Entropy of a four-state model with anisotropic exclusions on the square lattice

Each site of the infinite square lattice is in one of the states a, b, c, d. Neighbours along x may not form the pairs ad, bb or cc, and neighbours along y may not form the pairs ab, cc or dd, in either order. All allowed configurations have weight 1. Bound κ = lim Z^(1/N), where Z sums these weights on a rectangle of N sites with free boundaries. The entropy per site is ln κ.

Bounds are rounded outwards (lower ones down, upper ones up), and the gaps between them come from the printed numbers.

Let λₙ and μₙ be the growth factors of Z per row on an open strip and on a cylinder, with rows of n sites along x. Building Z column by column instead uses a matrix S that is symmetric, because the weights are mirror symmetric. Rayleigh's principle for S, with half of a strip as trial vector, gives κ^(n−m) ≥ λₙ/λₘ for odd m < n, and tr Sⁿ gives κⁿ ≤ μₙ for even n (Calkin–Wilf).

Each growth factor is the top eigenvalue of a transfer matrix T. Rows equivalent under spatial symmetry form one class. Entry (i, j) sums the weights of all rows of class j that can follow one of class i. Rows that are forbidden, or that nothing can follow, are left out.

Strip of 1, on a, b, c, d: T = [1 0 1 1; 0 1 1 1; 1 1 0 1; 1 1 1 0], so λ₁ = 3.
Strip of 2, on aa, ab, ac, bc, bd, cd, dd: T = [1 0 2 0 0 2 1; 0 1 1 1 1 2 1; 1 1 1 1 1 1 1; 0 1 1 1 2 1 1; 0 1 1 2 1 1 0; 1 2 1 1 1 1 0; 1 2 2 2 0 0 0] has the characteristic factor x³ − 6x² − 6x + 5, so λ₂ ≈ 6.7765. Closing it changes nothing, so μ₂ = λ₂.
Cylinder of 3, on aaa, aab, aac, abc, bcd, bdd, cdd, ddd: T = [1 0 3 0 0 0 3 1; 0 1 1 2 2 1 3 1; 1 1 2 2 2 1 2 1; 0 1 1 2 3 2 2 1; 0 1 1 3 3 1 1 0; 0 1 1 4 2 0 0 0; 1 3 2 4 2 0 0 0; 1 3 3 6 0 0 0 0] maps (19, 25, 27, 26, 22, 18, 27, 30) to (211, 277, 296, 290, 241, 200, 296, 331), so 241/22 ≤ μ₃ ≤ 290/26. Numerically, μ₃ ≈ 11.043.

Each eigenvalue lies between a Rayleigh quotient and the largest ratio (Tv)ᵢ/vᵢ of a positive vector (Collatz–Wielandt), and what follows uses those enclosures unrounded, or the exact values. The table takes the best m, and gives the least gap so far in ln κ over the entropy, Δ ≈ 0.821 per site. The time at n = 5 includes finding μ₅.
n | m | κ ≥ | κ ≤ | gap/Δ | time
2 | 1 | 2.2588 | 2.6032 | 17% | <0.01 s
3 | 1 | 2.2653 | – | 17% | <0.01 s
4 | 3 | 2.2712 | 2.3051 | 1.8% | <0.01 s
5 | 3 | 2.2713 | – | 1.8% | 0.01 s
6 | 5 | 2.2714 | 2.2770 | 0.30% | 0.05 s
7 | 5 | 2.2714 | – | 0.30% | 0.05 s
8 | 7 | 2.2714 | 2.2728 | 0.075% | 2 s
9 | 7 | 2.2714 | – | 0.075% | 1 s

Parity matters here: μ₃^(1/3) = 2.227 is below κ. Strips and cylinders with rows along y give 2.2714 ≤ κ ≤ 2.2770 up to n = 6.

Altogether 2.2714 ≤ κ ≤ 2.2728, so 0.82039 ≤ ln κ ≤ 0.82102. With activities exp(∓0.1) for state a, μ₈ gives κ ≤ 2.2207 and κ ≤ 2.3310. By convexity, with κ ≥ 2.2714, its share ρ of the sites obeys 0.225 ≤ ρ ≤ 0.260.